Building a superpotential for a sum of inverse powers in four dimensions, one function at a time

In the continuum in four dimensions, H = −∇² + V(r) (ħ = 1, mass ½), with V(r) = −6/r + 0.5/r³. Bound the lowest level E with ℓ = 0 and with ℓ = 2 by factorizing H. Errors are relative to the binding energy.

Bounds are rounded outwards (lower ones down, upper ones up). Errors come from the printed numbers, unless stated otherwise.

For ℓ = 0 and any φ(r), let A = d/dr − 3/(2r) + φ. On reduced radial functions H = A†A + L, where L = V + φ′ + 3φ/r − φ², so E ≥ inf L (Barta), as A†A ≥ 0. If the solution of Au = 0 has a finite norm and energy, it gives the upper bound ⟨L⟩. Maximizing inf L is a convex problem. Of 28 candidate terms, each step adds the one that does best and can be rounded and proved in interval arithmetic, with near ties going to the shorter formula. A few of the others, picked by rank, are compared with it, using unrounded and uncertified optima. The tables give each step's bounds, L at a few radii, and the time to round and prove the lower bound. Errors are measured from the middle of the node count's interval.

1. Alone, r e^(−0.5r) leaves an error of 9.8%. Using r/√(1 + r²) instead would make it 1.2 times as large, and using r/(4 + r²) instead would make it 1.3 times as large. With φ = 2.03r e^(−0.5r), L = 0.5/r³ − 6/r + 8.12e^(−0.5r) − 1.015r e^(−0.5r) − 4.1209r²e^(−r) ≥ −2.94, tightest at r ≈ 0.62 and 2.1.
2. Adding r e^(−r²) removes 27% of the error. That gain would be 90% as large with r/√(0.25 + r²), 47% with e^(−0.5r) and under 1% with 1/r^(3/2). With φ = 1.9r e^(−0.5r) + 0.24r e^(−r²), L = 0.5/r³ − 6/r + 7.6e^(−0.5r) − 0.95r e^(−0.5r) − 3.61r²e^(−r) + 0.96e^(−r²) − 0.48r²e^(−r²) − 0.912r²e^(−r(0.5 + r)) − 0.0576r²e^(−2r²) ≥ −2.87, tightest at r ≈ 0.69 and 1.6.
3. Adding 1/r^(3/2) removes 26% of the error. That gain would be 86% as large with r/√(1 + r²), 68% with 1/r and 12% with a constant. With φ = 1.9r e^(−0.5r) + 0.4r e^(−r²) − 0.13/r^(3/2), L = 0.4831/r³ − 0.195/r^(5/2) − 6/r + 0.494e^(−0.5r)/√r + 7.6e^(−0.5r) − 0.95r e^(−0.5r) − 3.61r²e^(−r) + 0.104e^(−r²)/√r + 1.6e^(−r²) − 0.8r²e^(−r²) − 1.52r²e^(−r(0.5 + r)) − 0.16r²e^(−2r²) ≥ −2.82, tightest at r ≈ 1.5.
4. Adding a constant removes 96% of the error. That gain would be 79% as large with r/√(0.25 + r²). With φ = −0.045r e^(−0.5r) − 0.02r e^(−r²) − 0.4925/r^(3/2) + 1.621, φ′ = 0.0225(r − 2)e^(−0.5r) + 0.02(2r² − 1)e^(−r²) + 0.73875/r^(5/2) and L ≥ −2.6831, tightest at r ≈ 0.77, 1.6 and 9.5.
5. Adding r/√(0.25 + r²) removes 52% of the error. That gain would be 78% as large with e^(−2r). With φ = −0.039r e^(−0.5r) − 0.02r e^(−r²) − 0.52/r^(3/2) + 1.833 − 0.2135r/√(0.25 + r²), φ′ = 0.0195(r − 2)e^(−0.5r) + 0.02(2r² − 1)e^(−r²) + 0.78/r^(5/2) − 0.427/(1 + 4r²)^(3/2) and L ≥ −2.6804, tightest at r ≈ 0.86 and 1.8.

A validated node count gives −2.6779164 < E < −2.6779163.
step | lower | error | upper | error | L(0.4) | L(0.87) | L(1.4) | L(2.2) | L(4) | time
1 | −2.94 | 9.8% | u ∉ L² | – | −1.31 | −2.76 | −2.77 | −2.93 | −2.15 | 20 ms
2 | −2.87 | 7.2% | u ∉ L² | – | −1.02 | −2.84 | −2.86 | −2.80 | −2.04 | 40 ms
3 | −2.82 | 5.3% | u ∉ L² | – | −2.01 | −2.71 | −2.82 | −2.74 | −2.01 | 60 ms
4 | −2.6831 | 0.19% | −2.67776 | 0.0058% | −2.6538 | −2.6827 | −2.6826 | −2.6796 | −2.6682 | 0.1 s
5 | −2.6804 | 0.093% | −2.677889 | 0.0010% | −2.6767 | −2.6803 | −2.6795 | −2.6784 | −2.6684 | 0.2 s

Refitting without one term multiplies the final unrounded error by 1.2 (r e^(−0.5r)), 1.7 (r e^(−r²)), 32 (1/r^(3/2)), 14 (a constant) and 2.1 (r/√(0.25 + r²)). At step 5 the dual optimum (uncertified), the lowest-energy distribution that these terms can't rule out, puts probabilities 0.0171, 0.3352, 0.6432 and 0.0045 at r ≈ 0.328, 0.867, 1.78 and 9.08. Its ⟨r⟩ ≈ 1.48 and ⟨V⟩ ≈ −4.25 compare with the true 1.53 and −4.24.

For ℓ = 2, L = V + φ′ + 7φ/r − φ².

1. Alone, a constant leaves an error of 0.61%. Using 1/(20 + r) instead would make it 9.2 times as large, and using e^(−0.05r) instead would make it 11 times as large. With φ = 0.845, L = 0.5/r³ − 0.085/r − 0.714025 ≥ −0.7276, tightest at r ≈ 4.2. Here u = r^(7/2) exp(−0.845r).
2. Adding 1/r^(3/2) removes 94% of the error. That gain would be 99% as large with r/√(1 + r²). With φ = 0.85 − 0.097/r^(3/2), L = 0.490591/r³ − 0.5335/r^(5/2) + 0.1649/r^(3/2) − 0.05/r − 0.7225 ≥ −0.72349, tightest at r ≈ 2.9 and 11. Here u = r^(7/2) exp(−0.194/√r − 0.85r).
3. Adding r/(1 + r²) removes 69% of the error. That gain would be 89% as large with 1/r. With φ = 0.8485 − 0.118/r^(3/2) + 0.016r/(1 + r²), L = 0.486076/r³ − 0.649/r^(5/2) + 0.200246/r^(3/2) − 0.0605/r − 0.71995225 + 0.003776/(√r (1 + r²)) + 0.128/(1 + r²) − 0.027152r/(1 + r²) − 0.032256r²/(1 + r²)² ≥ −0.723293, tightest at r ≈ 2.2 and 5.1.

A validated node count gives −0.723206220 < E < −0.723206219.
step | lower | error | upper | error | L(2) | L(3.1) | L(4.6) | L(6.5) | L(10) | time
1 | −0.7276 | 0.61% | −0.72305 | 0.022% | −0.6940 | −0.7247 | −0.7274 | −0.7253 | −0.7220 | 6 ms
2 | −0.72349 | 0.039% | −0.7232038 | 0.00033% | −0.72219 | −0.72348 | −0.72337 | −0.72341 | −0.72348 | 30 ms
3 | −0.723293 | 0.012% | −0.72320582 | 0.000055% | −0.723261 | −0.723242 | −0.723285 | −0.723247 | −0.722962 | 80 ms

At step 3 the dual optimum (uncertified), the lowest-energy distribution that these terms can't rule out, puts probabilities 0.158 and 0.842 at r ≈ 2.17 and 5.05. Its ⟨r⟩ ≈ 4.59 and ⟨V⟩ ≈ −1.43 compare with the true 4.76 and −1.42.

These factorizations alone put the excitation energy between 1.9545 and 1.9572.